SU(3) electrons at fillings 2/5, 2/3 and 4/3 of the n = 1 Landau level, with Yukawa repulsion

Electrons with three degenerate flavours on the infinite plane are confined to the n = 1 Landau level, with ν particles per flux quantum. Lengths are in magnetic lengths ℓ, and energies in e²/ℓ. The pair potential is v(r) = exp(−0.6r)/r, with transform v̂(k) = 2π/√(k² + 0.36). The level's form factor is F = 1 − (1/2)x, with x = k². We bound ε, the least interaction energy per particle less the uniform mean field, over all flavour states, in this projected model.

Bounds are rounded outwards: lower ones and their terms down, and upper ones (the trial states' energies) up. Gaps and percentages come from the printed numbers.

The guiding centres Rⱼ have a structure factor s = ⟨|Σⱼ exp(ik·Rⱼ)|²⟩/N ≥ 0, averaged over angles and without the mean density's peak. Write x = k² and [f] = ∫s f exp(−x/2) dx. A particle has on average aₘ = 2ν − 2(−1)ᵐ + [Lₘ] ≥ 0 partners of relative angular momentum m, with Laguerre's Lₘ(x). Swapping a pair's flavours gives −(−1)ᵐ, so the SU(3) generators' structure factor, also nonnegative, has moments [Lₘ]′ = 16/3 − (4/3)aₘ for even m and −16/3 + (2/3)aₘ for odd m. With U = (1 − (1/2)x)² v̂/(4π), ε = ε₀ + [U]/2, where ε₀ = −½∫U exp(−x/2) dx = −0.29405, rounded down. Since s ≥ 0, any W ≤ U has [W] ≤ [U], and any Y ≥ 0 has [Y] ≥ 0. A certificate is a W whose moment the constraints bound from below. Interval arithmetic proves each inequality for all x > 0.

ν = 2/5.
W = 0.096L₀ + 0.094L₂ + 0.012L₃ = 0.202 − 0.224x + 0.13x²/2 − 0.012x³/6 ≤ U

x | 0.5 | 1 | 2.2 | 4 | 9.2 | 15
U | 0.3033 | 0.1072 | 0.0031 | 0.2395 | 2.096 | 5.390
W | 0.1060 | 0.0410 | 0.0025 | 0.2180 | 2.085 | 4.717

So [W] = 0.356 − 0.404ν + 0.096a₀ + 0.094a₂ + 0.012a₃, and ε ≥ −0.29405 + 0.09720 = −0.19685.

ν = 2/3.
W = 0.089L₀ + 0.087L₂ + 0.008L₃ = 0.184 − 0.198x + 0.111x²/2 − 0.008x³/6 ≤ U

x | 0.5 | 1 | 2.1 | 4 | 7 | 12.8
U | 0.3033 | 0.1072 | 0.0008 | 0.2395 | 1.152 | 4.019
W | 0.0987 | 0.0402 | 0.0006 | 0.1947 | 1.060 | 3.947

So [W] = 0.336 − 0.368ν + 0.089a₀ + 0.087a₂ + 0.008a₃, and ε ≥ −0.29405 + 0.04533 = −0.24872.

ν = 4/3. No short certificate was found that gains much.

Upper bounds come from Hartree–Fock states with full flavours and one partly filled. Uniform occupation f of a flavour gives its particles fε₀. Two crystals that converged poorly are left out.

State | ν = 2/5 | ν = 2/3 | ν = 4/3
uniform occupation | −0.1176 | −0.1960 | −0.2450
stripes | −0.1651 (period 4.9) | −0.2215 (period 4.9) | −0.2577 (period 4.9)
triangular Wigner crystal | −0.1632 | −0.2237 (of holes) | −0.2589
triangular crystal of 2-particle bubbles | −0.1685 | −0.2223 (of holes) | −0.2582
triangular crystal of 3-particle bubbles | −0.1547 | – | –

Optimized lower bounds follow, first from the pair constraints up to a given m, and last with one group of them left out.

Constraints | ν = 2/5 | ν = 2/3 | ν = 4/3 | Time
s ≥ 0 alone | −0.2941 | −0.2941 | −0.2941 | –
m ≤ 1 | −0.2941 | −0.2941 | −0.2941 | 0.03 s
m ≤ 3 | −0.1961 | −0.2479 | −0.2941 | 0.05 s
m ≤ 5 | −0.1959 | −0.2479 | −0.2941 | 0.06 s
m ≤ 7 | −0.1958 | −0.2478 | −0.2941 | 0.08 s
m ≤ 11 | −0.1957 | −0.2478 | −0.2941 | 0.1 s
m ≤ 15 | −0.1957 | −0.2477 | −0.2941 | 0.1 s
m ≤ 19 | −0.1957 | −0.2477 | −0.2941 | 0.2 s
m ≤ 18 without aₘ ≥ 0 | −0.2941 | −0.2941 | −0.2941 | –
m ≤ 19 without the flavour channel | −0.1957 | −0.2477 | −0.2941 | –

With gaps relative to the best trial energy:
At ν = 2/5, −0.1957 ≤ ε ≤ −0.1685 (16%); at maximal polarization, the pair constraints of the one partly filled flavour give ε ≥ −0.1953.
At ν = 2/3, −0.2477 ≤ ε ≤ −0.2237 (11%); at maximal polarization, the pair constraints of the one partly filled flavour give ε ≥ −0.2377.
At ν = 4/3, −0.2941 ≤ ε ≤ −0.2589 (14%); at maximal polarization, the pair constraints of the one partly filled flavour give ε ≥ −0.2659.

The first amplitudes at the relaxations' optima are uncertified, and 0 means under 0.0005. They're left out for ν = 4/3.

m | 0 | 1 | 2 | 3 | 4 | 5 | 6 | 7
pseudopotential Vₘ | 0.284 | 0.127 | 0.186 | 0.0756 | 0.0439 | 0.0285 | 0.0197 | 0.0142
ν = 2/5: aₘ with pair constraints | 0 | 0.59 | 0 | 0 | 0 | 5.36 | 1.14 | 0
in the best trial state | 0 | 1.14 | 0 | 0.86 | 0 | 1.68 | 0 | 2.07
ν = 2/3: aₘ with pair constraints | 0 | 2.34 | 0 | 0 | 3.55 | 2.31 | 0 | 0
in the best trial state | 0 | 2.14 | 0 | 2.70 | 0 | 3.04 | 0 | 2.76